Lowest level of a decomino with repulsive, free and hard walls

· A · ·
B C D E
F G H ·
I J · ·

In the union of these 10 unit squares, a particle has the energy ∫|∇ψ|² + ∮αψ², so that ∂ψ/∂n + αψ = 0 on the boundary. Here α = ∞ (hard, ψ = 0) along the bottom of IJ, the top of B and the right of H; α = 0 (free, or Neumann) along the right of A, the top of DE and the bottom of E; and α = 3 on every other wall. Bound the lowest eigenvalue λ, in the continuum. How does λ respond to a change of one wall?

Bounds are rounded outwards (lower ones down, upper ones up). Gaps come from the printed bounds.

Along a straight run of squares, the energy per unit probability is at least the lowest level of an interval with the same length and end coefficients.

direction | runs | length | α at the ends | level ≥
along x | A | 1 | 0, 3 | 1.421
along x | BCDE | 4 | 3, 3 | 0.455
along x | FGH | 3 | 3, ∞ | 0.893
along x | IJ | 2 | 3, 3 | 1.421
along y | ACGJ | 4 | 3, ∞ | 0.527
along y | BFI | 3 | ∞, ∞ | 1.096
along y | DH | 2 | 0, 3 | 0.455
along y | E | 1 | 0, 0 | 0

No square's two runs are cheaper than E's, so slicing gives λ ≥ 0.455.

From above, try a piecewise bilinear ψ with these corner values:

 ·  2  2  ·  ·
 0  0 14 13  2
 4 15 16  0  3
 4 12  6  0  ·
 0  0  0  ·  ·

Summed over A to J, ∫|∇ψ|² = (640 + 844 + 940 + 840 + 508 + 564 + 340 + 976 + 544 + 576)/6 = 3386/3 and ∫ψ² = (1000 + 1204 + 4984 + 4524 + 934 + 3036 + 5560 + 1552 + 832 + 1008)/36 = 12317/18. The integral of ψ² is 187/3 where α = 3. So λ ≤ 23682/12317 ≤ 1.923.

Hersch's method gives each shared edge its own number p, and adds p∫ψ² over that edge to the energy on one side and −p∫ψ² on the other, which changes nothing in total. Each square then separates into intervals with these Robin coefficients at their ends (α at walls), and λ is at least the lowest square's level. The table gives each interval's two coefficients and its ground state, with rounded constants and coordinates measured within the square, and adds up the exact levels, each rounded down.

square | x ends: ground state | y ends: ground state | level ≥
A | (3, 0): cos(1.19(1−x)) | (−0.8, 3): sinh(0.340(1−y) + 0.11) | 1.421 − 0.116 = 1.305
B | (3, −1.1): sinh(0.936x + 0.32) | (−0.1, ∞): sin(1.50(1−y)) | −0.876 + 2.263 = 1.387
C | (1.1, −0.3): sin(0.608x + 0.50) | (0.2, 0.8): cos(0.926y − 0.21) | 0.369 + 0.856 = 1.225
D | (0.3, 0.1): cos(0.615x − 0.45) | (1.1, 0): cos(0.890(1−y)) | 0.378 + 0.792 = 1.170
E | (−0.1, 3): sin(1.12(1−x) + 0.36) | (0, 0): 1 | 1.262
F | (3, −0.5): sin(0.732x + 0.24) | (0.8, 0.1): cos(0.863y − 0.75) | 0.536 + 0.744 = 1.280
G | (0.5, 0.2): cos(0.802x − 0.56) | (1.2, −0.2): sin(0.751y + 0.56) | 0.643 + 0.564 = 1.207
H | (−0.2, ∞): sin(1.43(1−x)) | (3, −1.1): sinh(0.936y + 0.32) | 2.050 − 0.876 = 1.174
I | (3, −0.4): sin(0.856x + 0.28) | (∞, −0.8): sin(0.759y) | 0.732 + 0.576 = 1.308
J | (0.4, 3): sin(1.41(1−x) + 0.44) | (∞, −1.2): sinh(0.790y) | 1.983 − 0.625 = 1.358

Hence λ ≥ 1.170, set by D. Subdividing tightens this. Each row below uses the optimal p on its grid for the lower bound, and Rayleigh–Ritz with piecewise biquadratic functions for the upper one. Graded parts grow as 1:3:5:… from both ends.

parts per side | numbers p | functions | lower | upper | gap/upper | time
1 | 12 | 46 | 1.224 | 1.591 | 23% | 6 ms
2 equal | 64 | 174 | 1.309 | 1.542 | 15% | 20 ms
4 graded | 288 | 670 | 1.388 | 1.496 | 7.2% | 40 ms
8 graded | 1216 | 2622 | 1.432 | 1.478 | 3.1% | 0.1 s
16 graded | 4992 | 10366 | 1.451 | 1.471 | 1.4% | 0.6 s

With a single wall changed, the same two methods give these enclosures of λ, for seven of the twelve walls.

wall | α | lower | upper
bottom of E | 0 → ∞ | 1.599 | 1.610
right of A | 0 → ∞ | 1.675 | 1.723
top of DE | 0 → ∞ | 1.992 | 2.010
right of H | ∞ → 0 | 1.042 | 1.047
bottom of IJ | ∞ → 0 | 1.290 | 1.306
top of B | ∞ → 0 | 1.252 | 1.267
right of E | 3 → 0 | 0.806 | 0.844